Lehmann's bounds on three ¹A₁ levels of Be₂Li⁹⁺ (equilateral triangle, R = 0.8 bohr)

Two electrons move in the continuum around fixed nuclei: Be(1), Be(2) and Li form an equilateral triangle of side R, where R = 0.8. In atomic units Ĥ = h₁ + h₂ + 1/r₁₂, with h = −∇²/2 − 4/r_Be(1) − 4/r_Be(2) − 3/r_Li. Energies omit the nuclear repulsion, 2·12/0.8 + 16/0.8 = 50. The point group is C2v, with Be(1) at (0, 0.40, −0.19), Be(2) at (0, −0.40, −0.19) and Li at (0, 0, 0.50). In the sector ¹A₁ (totally symmetric), the levels are E₀ ≤ E₁ ≤ …, with each multiplet counted once. Enclose the lowest few together.

Energy bounds are rounded outwards (lower ones and ρ down, upper ones up), and certified gaps are rounded up. Heights above E₀ and their percentages come from the printed bounds.

The states of h below −2.89 are counted by the eigenvalues above 1 of its Birman–Schwinger kernel. Expanding that in 1950 Sturmians, with a bound on the rest, shows that eigenvalue number 30 is at most 0.966, so there are only 29: 12×a₁ + 7×b₂ + 7×b₁ + 3×a₂. Gaussian orbitals |i⟩ approximate those, and 5×a₁ + 3×b₂ + a₂ + b₁ more allow for correlation. Bounds on their residuals prove h ≥ Σ eᵢ|i⟩⟨i| − 2.89(1 − P), where P projects on all 39. These are the main ones used below, with their radius about the centre of charge, their mean inverse distance from each kind of centre (which shows where they sit) and their e:

orbital | √⟨r²⟩ | ⟨1/r_Be(1)⟩ | ⟨1/r_Li⟩ | e
1a₁ | 0.507 | 2.56 | 1.65 | −18.432
1b₂ | 0.602 | 2.86 | 1.25 | −14.922
2a₁ | 0.665 | 1.53 | 3.15 | −12.852
3a₁ | 1.1 | 1.16 | 1.02 | −7.710
4a₁ | 0.97 | 1.41 | 1.11 | −7.392
5a₁ | 1.1 | 1.09 | 1.17 | −6.237

Without repulsion a configuration has its bare energy, the sum of its e. A state with an electron outside P is only known to lie above −18.432 − 2.89 = −21.322, a ceiling on every bound from these orbitals. Bazley's projection restores part of the repulsion: by Cauchy–Schwarz, 1/r₁₂ is at least the operator that is (Q r₁₂ Q)⁻¹ on a set Q of configurations and 0 elsewhere, so that replacement lowers every level.

Alone in Q, a configuration is lifted by 1/⟨r₁₂⟩, which is less than its true ⟨1/r₁₂⟩, while the others stay at their bare energies. The lowest few are:

sector | configuration | bare | ⟨r₁₂⟩ | bare + 1/⟨r₁₂⟩ | ⟨1/r₁₂⟩
¹A₁ | (1a₁)² | −18.432 − 18.432 = −36.864 | 0.6467 | −35.32 | 2.03
¹A₁ | 1a₁ 2a₁ | −18.432 − 12.852 = −31.284 | 0.7218 | −29.90 | 1.82
¹A₁ | (1b₂)² | −14.922 − 14.922 = −29.844 | 0.7343 | −28.48 | 2.00
¹A₁ | 1a₁ 3a₁ | −18.432 − 7.710 = −26.142 | 1.117 | −25.25 | 1.24
¹A₁ | 1a₁ 4a₁ | −18.432 − 7.392 = −25.824 | 0.9711 | −24.79 | 1.38
¹A₁ | (2a₁)² | −12.852 − 12.852 = −25.704 | 0.7472 | −24.37 | 1.92
¹A₁ | 1a₁ 5a₁ | −18.432 − 6.237 = −24.669 | 1.128 | −23.78 | 1.11

That projection supplies a ρ ≤ Eₙ. Take the lowest n Ritz functions ψ of K correlated Gaussians, with upper bounds λ and residuals r = (Ĥ − λ)ψ. If their matrix of (Ĥ − x)(Ĥ − ρ) has k negative eigenvalues, then at least k levels lie between x and ρ, so Eₙ₋ₖ > x. That is Lehmann's bound. Even with half its kinetic energy, h is certified to stay above −27. So with T the electrons' kinetic energy and any s > 0, Ĥ + c ≥ (T + s)/2 for c = 54 + s/2. Dividing the product by Ĥ + c gives a weighted bound, in which (ρ + c)μ takes the place of ‖r‖² when x is near λ, for a certified μ ≥ 2⟨r|(T + s)⁻¹|r⟩. For comparison, "one by one" estimates the gap from applying that to single functions from the top down, each taking as its ρ the better of the result for the level above and Bazley's bound on it.

¹A₁ has 17·18/2 (a₁⊗a₁) + 10·11/2 (b₂⊗b₂) + 8·9/2 (b₁⊗b₁) + 4·5/2 (a₂⊗a₂) = 254 configurations. With Q made from the lowest orbitals:

orbitals | size of Q | E₀ ≥ | E₁ ≥ | E₂ ≥ | E₃ ≥
1 | 1 | −35.318 | −31.284 | −29.844 | −26.142
2 | 2 | −35.238 | −31.284 | −28.372 | −26.142
3 | 4 | −35.208 | −29.858 | −28.320 | −26.142
4 | 5 | −35.200 | −29.857 | −28.319 | −26.142
6 | 12 | −35.158 | −29.845 | −28.280 | −25.201
9 | 20 | −35.154 | −29.827 | −28.247 | −25.197
13 | 34 | −35.140 | −29.789 | −28.224 | −25.173
29 | 140 | −35.122 | −29.768 | −28.191 | −25.127
34 | 199 | −35.078 | −29.747 | −28.106 | −25.062
39 | 254 | −35.044 | −29.681 | −28.027 | −25.037

Take n = 3, ρ = −25.037, s = 10 and c = 59. In brackets is each Ritz value's gap to its weighted lower bound, with both rounded outwards:

K | λ₀ | λ₁ | λ₂ | seconds
12 | −34.817 (0.707) | −29.408 (2.267) | −27.636 (3.666) | 0.3
24 | −34.887 (0.227) | −29.524 (0.759) | −27.776 (0.913) | 0.7
48 | −34.910 (0.045) | −29.565 (0.137) | −27.803 (0.207) | 1.8
96 | −34.9152 (0.0069) | −29.572 (0.025) | −27.810 (0.031) | 6.8
192 | −34.91587 (0.00094) | −29.5735 (0.0030) | −27.8108 (0.0049) | 22
384 | −34.91595 (0.00012) | −29.57368 (0.00038) | −27.81101 (0.00056) | 88

At K = 384, the certified gaps compare with the estimates from the matrix's diagonal alone:

level | ‖r‖²/(ρ − λ) | unweighted gap | μ(ρ + c)/(ρ − λ) | weighted gap | one by one
E₀ | 1.95/9.87895 ≈ 0.20 | 0.21 | 3.02×10⁻⁵·33.963/9.87895 ≈ 0.00010 | 0.00012 | 0.00017
E₁ | 2.25/4.53668 ≈ 0.50 | 0.52 | 4.94×10⁻⁵·33.963/4.53668 ≈ 0.00037 | 0.00038 | 0.00087
E₂ | 2.73/2.77401 ≈ 0.98 | 0.97 | 4.46×10⁻⁵·33.963/2.77401 ≈ 0.00055 | 0.00056 | 0.00055

level | leading configurations (uncertified) | best enclosure | height above E₀
E₀ | (1a₁)² 98% | [−34.91607, −34.91595] | —
E₁ | 1a₁ 2a₁ 95% | [−29.57406, −29.57368] | [5.34189, 5.34239] (±0.0047%)
E₂ | (1b₂)² 94% | [−27.81157, −27.81101] | [7.10438, 7.10506] (±0.0048%)